An infinite flat honeycomb sheet of GeSe, with a cell of 7.4 bohr and model ions

The sheet has two axes of 7.4 bohr at 120°, and each cell holds Ge at (1/3, 2/3, 0) and Se at (2/3, 1/3, 0), given as two fractions of those axes and a height z in bohr. The atoms are clamped model ions, with Z = 4, r_c = 0.95 for Ge, and Z = 6, r_c = 0.85 for Se. They repel as point charges, and attract an electron by −Z[erf(2r/r_c + 2) + erf(2r/r_c − 2)]/2r. Electrons, N = 10 per cell, move in all of three-dimensional space with kinetic energy p²/2 and repulsion 1/r (atomic units). Bound the ground-state energy per cell, e, in the limit of large periodic supercells.

Bounds are rounded outwards (lower ones down, upper ones up). Gaps and percentages come from the printed numbers.

From below. Replace the repulsion by erf(r/s)/r with s = 1.5, which is smaller and has a positive Fourier transform. Its energy then lies above its tangent at any reference charge (Onsager). Neutralize each ion by Gaussian clouds ∝ exp(−r²/w²), with the charges Ge 4 (w = 2.1); Se 6 (w = 1.7). The electrons become independent, and a cloud of charge q adds q erf(r/√(w² + s²))/r to its ion's potential, which makes it short-ranged:

r | 0.4 | 0.9 | 2 | 3 | 4
Ge | 1.2 | −0.28 | −0.54 | −0.13 | −0.028
Se | 1.9 | −0.94 | −0.64 | −0.12 | −0.019

The constants per cell are −N/(s√π) = −3.761 for the electrons' self-energy, −9.881 for the clouds', and 0.867 from the leftover repulsions Σqq′ erfc(d/√(w² + w′² + s²))/d between sites at distance d. They come from these pairs, at unrounded d:

pair | d | number per cell | energy
Ge–Se | 4.272 | 3 | 0.852
Ge–Ge | 7.400 | 3 | 0.011
Se–Se | 7.400 | 3 | 0.003
others | – | – | 0.0008

Neumann walls can only lower the levels, so cut space at a centred slab of thickness 11. Outside it the potential exceeds −0.0026, and electrons that find no lower level are placed at that floor. Each screened ion's potential is negative from the walls on, so adding its mirror images lowers the potential inside and makes it periodic. Those bands are certified with 1628 cosine and plane waves, where a Schur complement for the others costs 0.0036, and on 81 k-points, where concavity in k costs 0.020. With both allowances they sum to at least −2.975, and the occupied ones, with all but the farthest waves' part of that complement, are:

band | parity | near k = 0 | sampled range | electrons | energy
1 | even in z | −0.652 | −0.652 to −0.612 | 2 | −1.253
2 | even in z | −0.218 | −0.410 to −0.218 | 2 | −0.739
3 | even in z | −0.218 | −0.294 to −0.218 | 2 | −0.511
4 | odd in z | −0.197 | −0.197 to −0.138 | 2 | −0.324
5 | even in z | −0.192 | −0.192 to 0.035 | 1.65 | −0.125
6 | odd in z | 0.083 | −0.008 to 0.083 | 0.35 | −0.002
The energies total −2.954. Concavity, the farthest waves and rounding take off another 0.021.

From above. Take Bloch orbitals that vanish on the walls (1507 waves, periodic parts frozen around each of 25 k-points). Confining the electric field to the slab can only raise its energy (Thomson), which bounds the electrostatics by an Ewald sum over mirror images, whose cores only repel. The freezing damps exchange at separation r by no more than a factor 1 − (r/17)², and what lies beyond is negative and dropped.

trial state | kinetic | ions and Hartree ≤ | exchange ≤ | e ≤ | time
unpolarized | 4.696 | −14.700 | −2.809 | −12.81 | 14 s

The lower bound depends on the clouds as follows, each with its own s. The sums list the three constants in the order above, and gaps are relative to the trial state's exchange energy.

clouds | s | constants + bands | e ≥ | gap to −12.81, over 2.809 | time
points (w = 0) | 2.4 | −2.351 − 12.224 + 0.199 − 3.242 | −17.62 | 171% | 5 s
Ge 4 (w = 2.1); Se 6 (w = 1.7) | 1.5 | −3.761 − 9.881 + 0.867 − 2.975 | −15.75 | 105% | 4 s
Ge 2.2 (w = 2) + 1.8 (w = 2.2); Se 6 (w = 1.7) | 1.5 | −3.761 − 9.891 + 0.861 − 2.959 | −15.75 | 105% | 5 s

At fixed clouds, s trades two losses, measured here in the best trial state: the dropped repulsion erfc(r/s)/r, mirror images included, and the energy of the density's fluctuations about its mean.

s | dropped repulsion | fluctuations | constants + bands | e ≥
0.68 | 0.233 | 5.69 | −8.297 − 11.092 + 0.512 − 0.747 | −19.63
1 | 0.514 | 3.22 | −5.642 − 10.681 + 0.613 − 1.260 | −16.97
1.5 | 1.18 | 1.65 | −3.761 − 9.881 + 0.867 − 2.975 | −15.75
1.9 | 1.89 | 1.08 | −2.969 − 9.189 + 1.166 − 5.029 | −16.03
2.2 | 2.50 | 0.825 | −2.564 − 8.675 + 1.451 − 6.735 | −16.53

The walls can also be moved in. The spreads are the electrons' uncertified rms z.

slab | potential outside ≥ | e ≥ (Neumann) | spread | e ≤ (Dirichlet) | spread
7 | −0.12 | −15.97 | some at the floor | −12.63 | 1.18
9 | −0.019 | −15.78 | some at the floor | −12.77 | 1.31
11 | −0.0026 | −15.75 | 1.37 | −12.81 | 1.36

So −15.75 ≤ e ≤ −12.81, a gap of 0.294 per electron. Per cell it is 105% of the trial exchange energy and 23% of the upper bound's size. Narrowing the slab to 7 costs 0.22 below and 0.18 above, and there the proved floor outside, which is not sharp, limits the Fermi level. At s = 1.5 the two losses make up 40.1% and 56.1% of the gap, and the band sum's allowances 0.8%, which leaves 3.0% for the rest.